N-representability conditions along a potential curve: starting from 7 electrons in 7 orbitals of the radical [CH2]C#COC

We compare three geometries.
A. The radical C₄H₅O (SMILES [CH2]C#COC, with its heavy atoms numbered from the left). Its heavy atoms lie in the xy plane. Bond lengths in Å: C2–C3 1.22; C3–O 1.30; C1–H6 1.07.
B. The radical C₄H₅O, with its C3–O bond stretched from 1.30 to 1.50 Å. Its heavy atoms lie in the xy plane. Bond lengths in Å: C2–C3 1.22; C1–H6 1.07.
C. The radical C₄H₅O, with its C3–O bond stretched from 1.30 to 2.90 Å. Its heavy atoms lie in the xy plane. Bond lengths in Å: C2–C3 1.22; C1–H6 1.07.

We keep 7 electrons in 7 localized ROHF/6-31G* orbitals of the doublet, and freeze the other 30. Filled in the mean field: 1 = σ(C1–H6), 2 = σ(C3–O), 3 = π(C2–C3). Half filled: 4 = pz(C1) − pz(C3). Empty: 5 = σ*(C3–O), 6 = π*(C2–C3), 7 = σ*(C1–H6).

H = Σ h_pq E_pq + ½ Σ (pq|rs)(E_pq E_rs − δ_qr E_ps), where E_pq = a_p†a_q + b_p†b_q, and a and b annihilate up and down electrons. Our bounds are for this finite model, defined by these rounded integrals, with h_pq = h_qp, (pq|rs) = (qp|rs) = (rs|pq) and all others zero. Repulsion integrals under 10 were replaced by their mean field. All energies are in millihartree. H leaves out the nuclear repulsion and the frozen electrons' energy, which change with the geometry, so only the gaps can be compared between geometries. Each integral is given at A/B/C.
h11 = −2516/−2527/−2494, h22 = −3218/−2802/−1878, h33 = −2346/−2310/−2178, h44 = −2130/−2136/−2082, h55 = −1963/−1999/−1634, h66 = −2030/−1997/−1862, h77 = −1592/−1599/−1568, h12 = −2/−3/2, h13 = −42/−42/−43, h16 = −1/3/7, h17 = −151/−151/−149, h23 = 0/1/2, h25 = −87/−149/−372, h36 = 102/75/20, h37 = 19/16/10, h56 = −2/−1/−7, h57 = −2/−2/1, h67 = −77/−57/−59
(11|11) = 698/699/699, (11|22) = 143/139/128, (11|33) = 222/222/223, (11|44) = 418/423/421, (11|55) = 149/144/118, (11|66) = 237/239/237, (11|77) = 645/645/645, (22|22) = 865/752/445, (22|33) = 368/347/300, (22|44) = 222/209/188, (22|55) = 760/695/442, (22|66) = 405/375/322, (22|77) = 142/138/128, (33|33) = 487/487/483, (33|44) = 286/285/288, (33|55) = 393/373/258, (33|66) = 489/490/487, (33|77) = 222/221/223, (44|44) = 440/448/447, (44|55) = 233/221/166, (44|66) = 301/302/303, (44|77) = 410/414/413, (55|55) = 730/695/510, (55|66) = 429/403/275, (55|77) = 149/144/118, (66|66) = 520/521/520, (66|77) = 237/238/237, (77|77) = 648/648/648
(14|14) = 33/33/33, (17|17) = 155/155/156, (23|23) = 13/13/18, (25|25) = 184/193/209, (26|26) = 19/20/29, (35|35) = 18/16/10, (36|36) = 134/136/136, (47|47) = 21/21/21, (56|56) = 33/29/17
(11|16) = −47/−48/−47, (11|25) = 14/17/29, (11|36) = 49/50/51, (11|37) = 24/24/25, (11|67) = −17/−17/−15, (22|16) = 16/15/13, (22|17) = 11/11/10, (22|25) = −88/−65/34, (22|36) = −122/−110/−86, (22|37) = −18/−17/−14, (22|67) = 10/0/0, (33|16) = 20/20/20, (33|17) = 26/26/27, (33|25) = 69/81/116, (33|37) = −21/−21/−21, (44|16) = −14/−14/−14, (44|17) = 87/89/88, (44|25) = 25/33/59, (44|36) = 29/31/31, (44|67) = −15/−15/−14, (55|16) = 17/16/10, (55|17) = 12/12/0, (55|25) = −51/−41/−74, (55|36) = −124/−117/−65, (55|37) = −20/−19/−12, (55|67) = 10/0/0, (66|16) = 21/21/21, (66|17) = 33/33/33, (66|25) = 69/85/132, (66|37) = −20/−20/−20, (77|16) = −41/−41/−41, (77|17) = −12/−13/−12, (77|25) = 14/17/29, (77|36) = 49/49/50, (77|37) = 25/25/26, (77|67) = −15/−15/−14
(13|17) = 10/10/10, (13|36) = 11/12/12, (14|47) = 23/23/23, (17|36) = 11/11/11, (17|67) = −16/−17/−17, (23|26) = −15/−15/−21, (23|35) = 15/14/11, (23|56) = −20/−18/−16, (25|36) = −31/−35/−47, (26|35) = −17/−16/−14, (26|56) = 22/23/22, (35|56) = −22/−20/−10, (36|67) = −11/−11/−12

We want one set of conditions that bounds the energy E of the lowest doublet well at all three geometries. Which are needed where? The variational 2-RDM (two-electron reduced density matrix) lower bound, or bootstrap, is a semidefinite program. Its unknowns are the one- and two-body moments (expectation values), and it minimizes ⟨H⟩ under conditions that the true state meets. The moments that it finds, the minimizer, need not be those of any state. They can be taken real, and averaged over spin rotations and the changes of orbitals' signs that leave H unchanged. For an open shell, averaging over rotations makes the program smaller but the bound weaker. We start with the sum rules ⟨N⟩ = 7, ⟨E_pq N⟩ = 7⟨E_pq⟩ and ⟨S²⟩ = ¾, and with ⟨O†O⟩ ≥ 0 for every O that removes two electrons (the P condition), adds two (Q) or moves one (G). At each step we try further conditions, going on to larger ones, up to a limit, if none gains much. We shortlist them by their results, and from that list keep the cheapest that lowers the largest gap at least half as much as the best.

For orbital 1, say, α1 = a1†a1, β1 = b1†b1, α1′ = 1 − α1, n1 = E11, m1 = 2 − n1, q1 = n1 − 1, S1 is its spin, and z1, s1 and d1 project on zero, single and double occupation. Numbers are computed in floating point unless they are called proved. Proved bounds are rounded outwards. Unproved energies and gains can be off by 1 in their last digit, as we round them so that they add up. Working uses the printed numbers, an expectation value given without working uses the unrounded moments, and a 0 may be a small number rounded.

The upper bounds come from trial states. Their main configurations are given as the number of electrons in each orbital, with their weights rounded down.
At A, the lowest doublet eigenvector is at −11565.123, with 2221000 96.2%, 2201020 2.1%, 0221002 0.72%, 2021200 0.51%, 1221001 0.15%, 2111110 0.09%.
At B, the lowest doublet eigenvector is at −10929.498, with 2221000 95.2%, 2201020 2.3%, 2021200 1.2%, 0221002 0.72%, 2111110 0.18%, 1221001 0.15%.
At C, the lowest doublet eigenvector is at −9385.197, with 2221000 70.8%, 2021200 21.3%, 2121100 2.6%, 2201020 1.9%, 2111110 1.3%, 2001220 0.64%.

Step 1. P, Q and G leave gaps of 2.590, 3.046 and 7.350.

We look at A. We show a few of the moments, rounded, in units of 10⁻⁴. We mostly pick ones that differ a lot from the trial state's, or that a test below depends on.
moment | meaning | trial state | minimizer
z1 | σ(C1–H6) empty | 75 | 89
S1·S4 | spin correlation of σ(C1–H6) and orbital 4 | −8 | 19
S2·S4 | spin correlation of σ(C3–O) and orbital 4 | 0 | −45
S3·S4 | spin correlation of π(C2–C3) and orbital 4 | 0 | 98
S4·S6 | spin correlation of orbital 4 and π*(C2–C3) | 0 | −122
E71 | an electron from σ(C1–H6) to σ*(C1–H6) | −7 | −10
E52² | a pair from σ(C3–O) to σ*(C3–O) | −1450 | −1523
Against the trial state, the minimizer changes the terms of H that move no electrons by +3.00. Among the others, it saves most on moving a pair from σ(C3–O) to σ*(C3–O) (−1.35), then an electron from σ(C1–H6) to σ*(C1–H6) (−0.94), then a pair from σ(C1–H6) to σ*(C1–H6) (−0.85).

To find the numbered tests, we scan thousands of simple inequalities at the minimizer, and pick a few that it breaks, favouring short ones with a large estimated gain.

(1) The spin of orbital 4 can couple to σ(C1–H6) only while that holds one electron, and S1·S4 is −¾ in a singlet and ¼ in a triplet. So S1·S4 ≤ ¼ s1.
⟨¼ s1 − S1·S4⟩ = ¼(4) − 19 = −18, which is impossible. The trial state gives 12. Mixing in 18/30 ≈ 60% of the trial state would repair it, so alone it can close at most that much of the gap.

We look at B.
moment | meaning | trial state | minimizer
m1n7 | holes in σ(C1–H6) times electrons in σ*(C1–H6) | 318 | 358
S1·S4 | spin correlation of σ(C1–H6) and orbital 4 | −7 | 20
S3·S4 | spin correlation of π(C2–C3) and orbital 4 | 0 | 90
S4·S6 | spin correlation of orbital 4 and π*(C2–C3) | 0 | −129
E52² | a pair from σ(C3–O) to σ*(C3–O) | −2218 | −2297
Against the trial state, the minimizer changes the terms of H that move no electrons by +3.58. Among the others, it saves most on moving a pair from σ(C3–O) to σ*(C3–O) (−1.53), then a pair from π(C2–C3) to π*(C2–C3) (−1.09), then an electron from σ(C1–H6) to σ*(C1–H6) (−1.00).

(2) X = β4 + α7 − α1′ takes integer values, so X(X − 1) ≥ 0.
⟨½X(X − 1)⟩ = ⟨α1′ − α1′β4 − α1′α7 + β4α7⟩ = 91 − 52 − 89 + 41 = −9, which is impossible. The trial state gives 11.7. So alone it can close at most 9/20.7 ≈ 43% of the gap.

We look at C.
moment | meaning | trial state | minimizer
d6 | π*(C2–C3) doubly occupied | 271 | 350
m3n6 | holes in π(C2–C3) times electrons in π*(C2–C3) | 1243 | 1549
S2·S4 | spin correlation of σ(C3–O) and orbital 4 | 3 | 429
S3·S4 | spin correlation of π(C2–C3) and orbital 4 | −1 | −699
E52E63 | electrons from σ(C3–O) to σ*(C3–O) and from π(C2–C3) to π*(C2–C3) | 557 | 982
Against the trial state, the minimizer changes the terms of H that move no electrons by +6.73. Among the others, it saves most on moving two electrons from σ(C3–O) and π(C2–C3) to σ*(C3–O) and π*(C2–C3) (−4.60), then a pair from π(C2–C3) to π*(C2–C3) (−3.64), then an electron from σ(C1–H6) to σ*(C1–H6) (−2.11).

(3) X = m3 − n6, or 2 less the electrons in π(C2–C3) and π*(C2–C3), takes integer values, so X² ≥ X.
⟨X⟩ = ⟨m3 − n6⟩ = 1016 − 787 = 229
⟨X²⟩ = ⟨m3 + n6 + 2 z3 + 2 d6 − 2 m3n6⟩ = 1016 + 787 + 2(328) + 2(350) − 2(1549) = 61
⟨½X(X − 1)⟩ = ½(61) − ½(229) = −84, which is impossible. The trial state gives 4.

(4) The spin of σ*(C3–O) can couple to π*(C2–C3) only while that holds one electron. So S5·S6 ≥ −¾ s6.
⟨¾ s6 + S5·S6⟩ = ¾(86) + (−149) = −84.5, which is impossible. The trial state gives 20.3.

Erdahl's T1 condition is ⟨O†O + OO†⟩ ≥ 0 for any sum O of products of three annihilators. The three-body terms cancel. T2 is like T1, but for products of a creator followed by two annihilators. T2′ extends T2 by letting each of its two squares add its own single annihilators, on any of the same orbitals, to O. Three sets in braces give the orbitals for each of O's three factors. Doublet or quartet limits O to that spin. We can ask that a few orbitals have a positive reduced density matrix, with only the electron numbers and spins that the other orbitals can complete. Its higher moments are new unknowns, shared with any other condition on those orbitals.
A condition's cost is its number of Lagrange multipliers: one for an equation or inequality, and r(r + 1)/2 for each spin block with r rows, which makes 3724 for P, Q and G. Its gain is the rise in the bound when we add it and solve again.
To search for good orbitals for a type of condition, we estimate the gains of many choices at one geometry, solve with up to three of the most promising, and list the best at that geometry. Other candidates may just take the orbitals of a numbered test. In all we solve with 19 conditions, and list 13.
condition | cost | gain at A | gain at B | gain at C | largest gap
(1) alone | 1 | 0.079 | 0.084 | 0.000 | 7.350
(2) alone | 1 | 0.083 | 0.078 | 0.026 | 7.324
(3) alone | 1 | 0.000 | 0.000 | 0.477 | 6.873
density matrix of {5,6} | 15 | 0.010 | 0.002 | 0.507 | 6.843
(3) for every choice of orbitals | 21 | 0.000 | 0.000 | 0.477 | 6.873
(1) for every choice of orbitals | 42 | 0.153 | 0.161 | 0.045 | 7.305
(4) for every choice of orbitals | 42 | 0.071 | 0.036 | 0.544 | 6.806
doublet T2 on {3,6}†{2,5}{3,6} | 136 | 0.269 | 0.534 | 1.939 | 5.411
T1 on {5,6}{2,3,5}{2,3,6} | 181 | 1.025 | 1.427 | 3.753 | 3.597
T1 on {2,3}{1,3,5,6}{2,3,5,6} | 510 | 1.127 | 1.529 | 4.172 | 3.178
T2′ on {3,6}†{2,5}{2,3,6} | 520 | 0.508 | 0.817 | 3.225 | 4.125
doublet T2 on {1,4,6,7}†{1,7}{1,4,7} | 528 | 0.591 | 0.590 | 0.430 | 6.920
quartet T1 | 630 | 0.167 | 0.155 | 0.374 | 6.976
We keep T1 on {5,6}{2,3,5}{2,3,6}, and the gaps become 1.565, 1.619 and 3.597.

Step 2. The largest gap is at C.
moment | meaning | trial state | minimizer
q4n5 | excess electrons in orbital 4 times electrons in σ*(C3–O) | 0 | −65
S2·S4 | spin correlation of σ(C3–O) and orbital 4 | 3 | 644
S3·S4 | spin correlation of π(C2–C3) and orbital 4 | −1 | −387
S4·S6 | spin correlation of orbital 4 and π*(C2–C3) | 0 | −369
E71 | an electron from σ(C1–H6) to σ*(C1–H6) | 42 | 41

(5) The spin of π*(C2–C3) can't pair fully with orbital 4 and σ*(C3–O) at once. They have spin j ≤ 1, and its product with a spin ½ is at least −(j + 1)/2. So S6·(S4 + S5) ≥ −s6.
⟨s6 + S4·S6 + S5·S6⟩ = 156 + (−369) + (−111) = −324, which is impossible. The trial state gives 60. So alone it can close at most 324/384 ≈ 84% of the gap.

(6) X = q4 + n5 − m2, the electrons in σ(C3–O), orbital 4 and σ*(C3–O) less 3, takes integer values, so X² ≥ X.
⟨X⟩ = ⟨q4 + n5 − m2⟩ = 0 + 4961 − 4907 = 54
⟨X²⟩ = ⟨1 + m2 + n5 + 2 z2 − s4 + 2 d5 − 2 m2q4 − 2 m2n5 + 2 q4n5⟩ = 10000 + 4907 + 4961 + 2(2224) − 9948 + 2(2235) − 2(−20) − 2(9364) + 2(−65) = 20
⟨½X(X − 1)⟩ = ½(20) − ½(54) = −17, which is impossible. The trial state gives 2.4.

Braces limit O to some orbitals.
We solve with 17 conditions, and list 10.
condition | cost | gain at A | gain at B | gain at C | largest gap
(6) alone | 1 | 0.003 | 0.006 | 0.064 | 3.533
(5) alone | 1 | 0.008 | 0.008 | 0.021 | 3.576
T1 on {4}{1,7}{1,6,7} | 42 | 0.714 | 0.693 | 0.577 | 3.020
T1 on {1,4,6,7} | 220 | 0.823 | 0.826 | 0.713 | 2.884
quartet T2 on {2,3,5,6} | 300 | 0.206 | 0.120 | 0.353 | 3.244
density matrices of {1,4,6}, {1,4,7}, {2,3,5} and {3,6,7} | 420 | 1.095 | 1.029 | 1.244 | 2.353
doublet T2 on {1,6,7}†{1,4}{4,6,7} | 561 | 0.531 | 0.536 | 0.463 | 3.134
quartet T1 | 630 | 0.290 | 0.273 | 0.460 | 3.137
T1 on {1,3,4,6,7} | 875 | 1.159 | 1.155 | 1.363 | 2.234
quartet T2 on {1,2,3,5,6} | 1275 | 0.270 | 0.209 | 0.630 | 2.967
We keep T1 on {1,4,6,7}, and the gaps become 0.742, 0.793 and 2.884.

Step 3. The largest gap is at C.
moment | meaning | trial state | minimizer
z3 | π(C2–C3) empty | 274 | 301
m2n7 | holes in σ(C3–O) times electrons in σ*(C1–H6) | 87 | 249
S2·S4 | spin correlation of σ(C3–O) and orbital 4 | 3 | 699
S3·S4 | spin correlation of π(C2–C3) and orbital 4 | −1 | −492
E62E53 | electrons from σ(C3–O) to π*(C2–C3) and from π(C2–C3) to σ*(C3–O) | 1543 | 1775

(7) W = 2 S2·S3 + S3·S4 vanishes unless π(C2–C3) has an unpaired electron. If only orbital 2 has one too, W ≥ −3/2, and if only 4 has, W ≥ −¾. If both have, W is ¾ in the quartet and −¾ ± ½√3 in the doublets. So, rounding down, W ≥ −(13/8) s3.
⟨(13/8) s3 + 2 S2·S3 + S3·S4⟩ = (13/8)(188) + 2(−122) + (−492) = −430.5, which is impossible. The trial state gives 56.

(8) This tests a diagonal element of T1 on σ(C1–H6), σ(C3–O) and σ*(C1–H6), with u = a1b2a7, writing (u,v) for ⟨u†v + vu†⟩.
(u,u) = ⟨α1β2α7 + α1′β2′α7′⟩ = ⟨α7 + α1′β2′ − α1′α7 − β2′α7⟩ = 98 + 32 − 89 − 66 = −25, which is impossible. The trial state gives 7.8.

We solve with 15 conditions, and list 8.
condition | cost | gain at A | gain at B | gain at C | largest gap
T1 on {1}{2}{7} | 4 | 0.001 | 0.002 | 0.092 | 2.792
T1 on {1,2,7} | 37 | 0.001 | 0.003 | 0.109 | 2.775
density matrix of {2,3,4} | 105 | 0.068 | 0.019 | 0.020 | 2.864
(7) for every choice of orbitals | 210 | 0.063 | 0.025 | 0.088 | 2.796
quartet T1 on {1,2,3,5,6,7} | 210 | 0.193 | 0.174 | 0.471 | 2.413
quartet T2 on {1,2,3,5,6} | 1275 | 0.261 | 0.205 | 0.703 | 2.181
doublet T2 on {1,2,3,6}†{2,3,5}{2,5,6} | 1596 | 0.236 | 0.226 | 0.914 | 1.970
T1 on {2,3}{1,3,5,6}{2,4,6,7} | 1609 | 0.166 | 0.161 | 0.902 | 1.982
We keep quartet T1 on {1,2,3,5,6,7}, and the gaps become 0.549, 0.619 and 2.413.

Step 4. The largest gap is at C.
moment | meaning | trial state | minimizer
z2 | σ(C3–O) empty | 2225 | 2223
S2·S4 | spin correlation of σ(C3–O) and orbital 4 | 3 | 723
S3·S4 | spin correlation of π(C2–C3) and orbital 4 | −1 | −572
S4·S5 | spin correlation of orbital 4 and σ*(C3–O) | −3 | 351
E62E53 | electrons from σ(C3–O) to π*(C2–C3) and from π(C2–C3) to σ*(C3–O) | 1543 | 1738

(9) The spin of orbital 4 can couple to σ(C3–O) only while that holds one electron. So S2·S4 ≤ ¼ s2.
⟨¼ s2 − S2·S4⟩ = ¼(429) − 723 ≈ −616, which is impossible. The trial state gives 101.

(10) This tests the spins and occupations of σ(C3–O), orbital 4 and σ*(C3–O) with the T1 operators u = a2b4a5, v = a2a4b5 and w = b2a4a5.
(u,u) = ⟨α2β4α5 + α2′β4′α5′⟩ = ⟨α2′ − α2′β4 − α2′α5 + β4α5⟩ = 2438 − 1473 − 2392 + 1121 = −306, which is already impossible
(v,v) = ⟨α2α4β5 + α2′α4′β5′⟩ = ⟨α2′ − α2′α4 − α2′β5 + α4β5⟩ = 2438 − 991 − 2274 + 1121 = 294
(w,w) = ⟨β2α4α5 + β2′α4′α5′⟩ = ⟨β2′ − β2′α4 − β2′α5 + α4α5⟩ = 2438 − 1473 − 2274 + 1355 = 46
(u,v) = ⟨−a4†b5†b4a5⟩ = 234
(u,w) = ⟨−a2†b4†b2a4⟩ = 482
(v,w) = ⟨−a2†b5†b2a5⟩ = −118
For O = 2u − v − w, (O,O) = 4(−306) + 294 + 46 − 4(234) − 4(482) + 2(−118) = −3984, which is impossible. The trial state gives 264.

We solve with 21 conditions, and list 10. From a long list like this one we also drop some at random, but never the best of all at that geometry.
condition | cost | gain at A | gain at B | gain at C | largest gap
(9) alone | 1 | 0.000 | 0.000 | 0.032 | 2.381
density matrix of {2,4} | 15 | 0.000 | 0.000 | 0.033 | 2.380
T1 on {2,4,5} | 37 | 0.000 | 0.001 | 0.076 | 2.337
T1 on {3,6}{2,3,5}{3,4,6} | 259 | 0.000 | 0.001 | 0.542 | 1.871
doublet T2 on {1,3,6}†{2,5}{3,6} | 300 | 0.000 | 0.000 | 0.459 | 1.954
T1 on {2,3,5}{2,5,6}{3,4,5,6} | 650 | 0.068 | 0.034 | 0.576 | 1.837
T2′ on {1,3,6}†{2,5}{3,6} | 673 | 0.000 | 0.000 | 0.558 | 1.855
T2′ on {1,3,6}†{2,3,5}{2,5,6} | 1549 | 0.103 | 0.108 | 0.587 | 1.826
quartet T2 on {1,3,5,6}†{1,3,4,5,6}{2,3,4,5,6} | 1830 | 0.094 | 0.063 | 0.452 | 1.961
T1 on {1,2,3,5,6,7} | 2695 | 0.317 | 0.302 | 1.163 | 1.250
We keep T2′ on {1,3,6}†{2,3,5}{2,5,6}, and the gaps become 0.446, 0.511 and 1.826.

Step 5. The largest gap is at C.
moment | meaning | trial state | minimizer
d5 | σ*(C3–O) doubly occupied | 2225 | 2229
S3·S4 | spin correlation of π(C2–C3) and orbital 4 | −1 | −545
S4·S5 | spin correlation of orbital 4 and σ*(C3–O) | −3 | 543
E71 | an electron from σ(C1–H6) to σ*(C1–H6) | 42 | 45
E52E63 | electrons from σ(C3–O) to σ*(C3–O) and from π(C2–C3) to π*(C2–C3) | 557 | 670

(11) The spin of orbital 4 can couple to σ*(C3–O) only while that holds one electron. So S4·S5 ≤ ¼ s5.
⟨¼ s5 − S4·S5⟩ = ¼(445) − 543 ≈ −432, which is impossible. The trial state gives 107. So alone it can close at most 432/539 ≈ 80% of the gap.

We solve with 12 conditions, and list 9.
condition | cost | gain at A | gain at B | gain at C | largest gap
(11) alone | 1 | 0.001 | 0.003 | 0.023 | 1.803
doublet T2 on {4}†{2}{5} | 3 | 0.001 | 0.004 | 0.069 | 1.757
T1 on {2}{4}{5} | 4 | 0.001 | 0.004 | 0.072 | 1.754
density matrix of {4,5} | 15 | 0.001 | 0.003 | 0.023 | 1.803
density matrices of {2,3,4,5} and {2,4,5,6} | 1886 | 0.070 | 0.052 | 0.349 | 1.477
T2′ on {3,4,6}†{2,4,6}{3,5,6} | 2191 | 0.001 | 0.004 | 0.076 | 1.750
T1 on {2,3,4,5,6,7} | 2695 | 0.091 | 0.067 | 0.346 | 1.480
all of T1 | 6958 | 0.271 | 0.250 | 0.788 | 1.038
T2 on {2,3,5,6,7}†{2,3,5,6}{2,4,5,6} | 7945 | 0.131 | 0.108 | 0.596 | 1.230
We keep all of T1, and the gaps become 0.175, 0.261 and 1.038.

Step 6. The largest gap is at C.
moment | meaning | trial state | minimizer
m1m3 | holes in σ(C1–H6) times holes in π(C2–C3) | 13 | 129
S2·S4 | spin correlation of σ(C3–O) and orbital 4 | 3 | 51
S4·S6 | spin correlation of orbital 4 and π*(C2–C3) | 0 | −37
E71 | an electron from σ(C1–H6) to σ*(C1–H6) | 42 | 41
E52E63 | electrons from σ(C3–O) to σ*(C3–O) and from π(C2–C3) to π*(C2–C3) | 557 | 653

We solve with 4 conditions, and list 2.
condition | cost | gain at A | gain at B | gain at C | largest gap
quartet T1 | 630 | 0.000 | 0.000 | 0.000 | 1.038
quartet T2 on {1,3,4,5,6,7} | 4095 | 0.024 | 0.036 | 0.183 | 0.855
We keep quartet T2 on {1,3,4,5,6,7}, and the gaps become 0.151, 0.225 and 0.855.

The non-parallelity error, the largest gap less the smallest, has gone from 4.760 to 0.704. For comparison, P, Q and G would leave 0.181, 0.270 and 1.065 with all of T1 at a cost of 6958, or 0.007, 0.018 and 0.077 with all of T2′ at a cost of 74781.

For the member of the multiplet with Sz = S, which S₊ annihilates, instead of the average over rotations, P, Q and G alone would cost 10675 and leave an energy gap of 1.543 at A, 1.981 at B and 5.797 at C.

For the conditions that we kept, the Lagrange multipliers write H as a constant plus terms with nonnegative expectation values (a sum-of-squares certificate, too long to print). Rounding them and the trial states, checking in exact arithmetic and rounding the result outwards proves −11565.274 ≤ E(A) ≤ −11565.122, −10929.724 ≤ E(B) ≤ −10929.498 and −9386.053 ≤ E(C) ≤ −9385.197.
Evaluating the certificate in the trial state shows where the remaining gap at C is, rounded so as to add up: 0.110 in P, 0.061 in Q, 0.277 in G, 0.017 in quartet T1 on {1,2,3,5,6,7}, 0.037 in T2′ on {1,3,6}†{2,3,5}{2,5,6}, 0.242 in all of T1 and 0.111 in quartet T2 on {1,3,4,5,6,7}. The other conditions have under 0.001 each.